Bose–Bose mixture on the Shastry–Sutherland lattice at filling 1/2 + 1/2

Each site of the infinite Shastry–Sutherland lattice (a square lattice with orthogonal diagonals in every second square) holds any number of bosons a and b, with n = n_a + n_b. A site has 4 square bonds and 1 diagonal bond.
H = −Σ_square K_ij − ¼ Σ_diagonal K_ij + Σ u_i, with K_ij = a_i†a_j + b_i†b_j + h.c. and u = 2n_a(n_a − 1) + 2n_b(n_b − 1) + 2n_a n_b.
Bound e, the lowest energy per site at mean density ⟨n_a⟩ = 1/2 and ⟨n_b⟩ = 1/2.

Bounds and percentage ranges are rounded outwards (lower ends down, upper ends up). Gaps and other percentages come from the printed numbers.

Anderson's bound writes H as a sum of overlapping cluster Hamiltonians h, each at least its lowest level. A chemical potential handles the density: replacing u by v = u + 2n shifts e by 2. Each h conserves N = Σ n, so small N can be diagonalized (levels at or near the minimum are rounded down, to certified floors). For the tail of large N, h is bounded by a sum of one-site floors, since ±K_ij ≤ n_i + n_j, and minimizing over the composition gives u ≥ (3/2)n² − 2n.
A square bond has h = −K₁₂ + (4/17)(v₁ + v₂). On |a, b⟩, |ab, 0⟩ (symmetrized) it is [16/17, −2; −2, 24/17]. For N = 0…4 the lowest levels, with their (N_a, N_b), are 0, −0.529 (1, 0), −0.8374 (1, 1), −0.721 (2, 1), −0.371 (2, 2). For whole n the floor is (6/17)n² − n ≥ 0.7n − 169/85 on each end, so h ≥ 0.7N − 338/85, which is at least −0.4765 from N = 5 on.
A diagonal bond has 1/4 times the h of a square bond.
So e ≥ −2 + 2 × (−0.8374) + 1/2 × (−0.2094) ≥ −3.780.

Trial states bound e from above. The best Gutzwiller product of one-site states that was found has probabilities P(0), P(1), … ≈ 0.288, 0.467, 0.206, 0.036, 0.003, <0.001, … with |⟨a⟩| = 0.69 and |⟨b⟩| = 0.69. From its unrounded amplitudes, on-site energy 0.94395 and hopping −4.02994 give e ≤ −3.085. Products of clusters of 2 sites, holding 1/4 of the square bonds, give −3.094.

In the table, a cluster's bonds first have equal weights within a class, each with its share of its ends. Then each u, n_a, n_b and bond gets its own weight. The chemical potential is optimized for every entry. Sectors up to the listed N (lower for a row's smaller clusters) are certified one by one, on symmetric states, which hold the lowest level by Perron–Frobenius. Gaps from the reweighted bounds to −3.094 are relative to T = 4.03, the size of the hopping energy in the cluster product.
clusters | sites | N ≤ | states in the largest sector | e ≥ (equal) | e ≥ (reweighted) | gap | seconds
bonds | 2, 2 | 18 | 50 | −3.780 | −3.780 | 17% | 1
pairs of adjacent bonds of one class + diagonal bonds | 3, 2 | 8 | 117 | −3.504 | −3.489 | 9.8% | 0.3
triangles | 3 | 8 | 117 | −3.484 | −3.481 | 9.6% | 0.3
4-rings + diagonal bonds | 4, 2 | 10 | 428 | −3.437 | −3.424 | 8.2% | 0.8
two triangles on one bond | 4 | 10 | 856 | −3.412 | −3.412 | 7.9% | 1

For the two triangles on one bond, leaving the weights of n or of u unoptimized gives −3.412 or −3.412. With all weights free, also making equivalent sites agree on every P(n) up to n = 4 adds nothing visible. At the reweighted optimum (−3.412) the 4-site cluster has N = 4, and P(n) ≈ 0.258, 0.508, 0.211, 0.022, 0.001, <0.001, … on a site of degree 3, against 0.286, 0.469, 0.206, 0.036, 0.003, <0.001, … in the cluster product. Thus −3.412 ≤ e ≤ −3.094, and the Gutzwiller bound is too high by 0.22% to 8.2% of T.

With the hopping scaled by s, using reweighted two triangles on one bond:
s | e ≥ | Gutzwiller e ≤
1/4 | −0.473 | −0.292
1/2 | −1.392 | −1.136
3/4 | −2.389 | −2.090
5/4 | −4.449 | −4.101
3/2 | −5.492 | −5.129
2 | −7.592 | −7.206
As e is concave in s, the true hopping energy at s = 1 is at least (−7.592 + 3.094)/1 = −4.498 and at most (−3.094 + 0.473)/0.75 < −3.494.